Testing a local energy checked on a grid for a sextic single well

(a) A particle on the line has H = −d²/dx² + V with V = x⁶/2 + x/2 (ħ²/2m = 1). E₀ is its lowest energy. Let C be the least value of Hξ/ξ at x = −2, −1, 0, 1 and 2, where ξ > 0 has −ξ′/ξ = x³/3 + 2x/3. Prove or refute the claim E₀ ≥ C.
(b) As in (a), with V = x⁶/2 + x and −ξ′/ξ = x³/2 + x/2.
(c) As in (a), with V = x⁶/2 + 9x and −ξ′/ξ = 5/3 − 5x²/3.

Bounds are rounded outwards (lower ones down, upper ones up), and in the proof C is rounded towards E₀. Gaps and percentages come from the rounded numbers as printed.

(a) The local energy is x⁶/2 + x/2 + (x² + 2/3) − (x⁶/9 + 4x⁴/9 + 4x²/9) = 7x⁶/18 − 4x⁴/9 + 5x²/9 + x/2 + 2/3, with the values
  x = −2: 224/9 − 64/9 + 20/9 − 1 + 2/3 = 59/3
  x = −1: 7/18 − 4/9 + 5/9 − 1/2 + 2/3 = 2/3
  x = 0: 2/3
  x = 1: 7/18 − 4/9 + 5/9 + 1/2 + 2/3 = 5/3
  x = 2: 224/9 − 64/9 + 20/9 + 1 + 2/3 = 65/3
so C = 2/3 < 0.667. But at x = −1/2 it is 7/1152 − 1/36 + 5/36 − 1/4 + 2/3 = 205/384, which is lower, so Barta's inequality with ξ does not give C.

For real W(x), integrating ‖ψ′ + Wψ‖² by parts gives H = A†A + U, with A = d/dx + W and U = V + W′ − W². As A†A ≥ 0, E₀ ≥ inf U, and a number lies under U if the difference can be written with no negative term. With W = kx³ + bx + a, U = (1/2 − k²)x⁶ − 2bkx⁴ − 2akx³ + (3k − b²)x² + (1/2 − 2ab)x + b − a², and inf U is largest near a = 0.178, b = 0.903 and k = 0.422. For W = 7x³/16 + 7x/8 + 5/32,
  W′ = 21x²/16 + 7/8 and W² = 49x⁶/256 + 49x⁴/64 + 35x³/256 + 49x²/64 + 35x/128 + 25/1024
  U = 79x⁶/256 − 49x⁴/64 − 35x³/256 + 35x²/64 + 29x/128 + 871/1024
  U − 4/5 = (x + 1)²[(79/256)(x² − x − 1/4)² + (3/512)(x + 1/2)² + 59/4096] + (1/32)(x − 1/16)² + 627/40960 ≥ 0
so E₀ ≥ 4/5 = 0.8. That exceeds C, so the claim is true here.

Upper bound. The mean energy of any trial state is at least E₀. Take ψ = φ = e^(−3x²/4), so that ψ′/φ = −3x/2. Averaging over the normalized φ², x is Gaussian with mean 0 and variance 1/3, so ⟨x⟩ = 0, ⟨x²⟩ = 1/3 and ⟨x⁶⟩ = 5/9. Then
  kinetic = ⟨9x²/4⟩ = 3/4
  potential = ⟨x⁶/2 + x/2⟩ = 5/18
and E₀ ≤ 3/4 + 5/18 = 37/36 < 1.028.

So 0.800 ≤ E₀ ≤ 1.028, a gap of 19% of the zero-point energy (1.22). Numerically (uncertified) E₀ ≈ 0.9289. On the same scale the lower bound misses it by 11%, and the upper by 8.1%. C ≈ 0.6667 lies below the numerical E₀ by 21% of that scale.

(b) The local energy is x⁶/2 + x + (3x²/2 + 1/2) − (x⁶/4 + x⁴/2 + x²/4) = x⁶/4 − x⁴/2 + 5x²/4 + x + 1/2, with the values
  x = −2: 16 − 8 + 5 − 2 + 1/2 = 23/2
  x = −1: 1/4 − 1/2 + 5/4 − 1 + 1/2 = 1/2
  x = 0: 1/2
  x = 1: 1/4 − 1/2 + 5/4 + 1 + 1/2 = 5/2
  x = 2: 16 − 8 + 5 + 2 + 1/2 = 31/2
so C = 1/2 = 0.5. But at x = −1/2 it is 1/256 − 1/32 + 5/16 − 1/2 + 1/2 = 73/256, which is lower, so Barta's inequality with ξ does not give C.

With W = kx³ + bx + a, U = (1/2 − k²)x⁶ − 2bkx⁴ − 2akx³ + (3k − b²)x² + (1 − 2ab)x + b − a², and inf U is largest near a = 0.328, b = 0.894 and k = 0.455. For W = x³/2 + 5x/6 + 1/4,
  W′ = 3x²/2 + 5/6 and W² = x⁶/4 + 5x⁴/6 + x³/4 + 25x²/36 + 5x/12 + 1/16
  U = x⁶/4 − 5x⁴/6 − x³/4 + 29x²/36 + 7x/12 + 37/48
  U − 19/30 = (x + 1/3)²[(1/4)(x² − x/3 − 19/12)² + (1/72)(x + 1/6)² + 613/19008] + (5/99)(x + 203/180)² ≥ 0
so E₀ ≥ 19/30 > 0.63. That exceeds C, so the claim is true here.

Upper bound. Take ψ = φ = e^(−(x + 1/4)²), so that ψ′/φ = −2x − 1/2. Averaging over the normalized φ², x is Gaussian with mean −1/4 and variance 1/4, so ⟨x⟩ = −1/4, ⟨x²⟩ = 5/16 and ⟨x⁶⟩ = 1741/4096. Then
  kinetic = ⟨4x² + 2x + 1/4⟩ = 5/4 − 1/2 + 1/4 = 1
  potential = ⟨x⁶/2 + x⟩ = 1741/8192 − 1/4 = −307/8192
and E₀ ≤ 1 − 307/8192 = 7885/8192 < 0.97.

So 0.63 ≤ E₀ ≤ 0.97, a gap of 23% of the zero-point energy (1.50). Numerically (uncertified) E₀ ≈ 0.830. On the same scale the lower bound misses it by 13%, and the upper by 9.3%. C = 0.5 lies below the numerical E₀ by 22% of that scale.

(c) The local energy is x⁶/2 + 9x + (−10x/3) − (25x⁴/9 − 50x²/9 + 25/9) = x⁶/2 − 25x⁴/9 + 50x²/9 + 17x/3 − 25/9, with the values
  x = −2: 32 − 400/9 + 200/9 − 34/3 − 25/9 = −13/3
  x = −1: 1/2 − 25/9 + 50/9 − 17/3 − 25/9 = −31/6
  x = 0: −25/9
  x = 1: 1/2 − 25/9 + 50/9 + 17/3 − 25/9 = 37/6
  x = 2: 32 − 400/9 + 200/9 + 34/3 − 25/9 = 55/3
so C = −31/6 > −5.167. But at x = −3/2 it is 729/128 − 225/16 + 25/2 − 17/2 − 25/9 = −8231/1152, which is lower, so Barta's inequality with ξ does not give C.

Take ψ = φ = e^(−15(x + 1)²/8), so that ψ′/φ = −15x/4 − 15/4. Averaging over the normalized φ², x is Gaussian with mean −1 and variance 2/15, so ⟨x⟩ = −1, ⟨x²⟩ = 17/15 and ⟨x⁶⟩ = 863/225. Then
  kinetic = ⟨225x²/16 + 225x/8 + 225/16⟩ = 255/16 − 225/8 + 225/16 = 15/8
  potential = ⟨x⁶/2 + 9x⟩ = 863/450 − 9 = −3187/450
and E₀ ≤ 15/8 − 3187/450 = −9373/1800 < −5.207. That is less than C, so the claim is false.

A valid lower bound. With W = bx² + a, U = x⁶/2 − b²x⁴ − 2abx² + (2b + 9)x − a², and inf U is largest near a = 2.05 and b = −1.62. For W = 25/12 − 5x²/3,
  W′ = −10x/3 and W² = 25x⁴/9 − 125x²/18 + 625/144
  U = x⁶/2 − 25x⁴/9 + 125x²/18 + 17x/3 − 625/144
  U + 45/8 = (x + 1/2)²[(1/2)(x² − x/2 − 23/8)² + (25/72)(x + 157/100)² + 121/4800] + (1/288)(x + 3)² ≥ 0
so E₀ ≥ −45/8 = −5.625.

So −5.625 ≤ E₀ ≤ −5.207, a gap of 10% of the zero-point energy (3.99). Numerically (uncertified) E₀ ≈ −5.3564. On the same scale the lower bound misses it by 6.7%, and the upper by 3.7%. C ≈ −5.1667 lies above the numerical E₀ by 4.8% of that scale.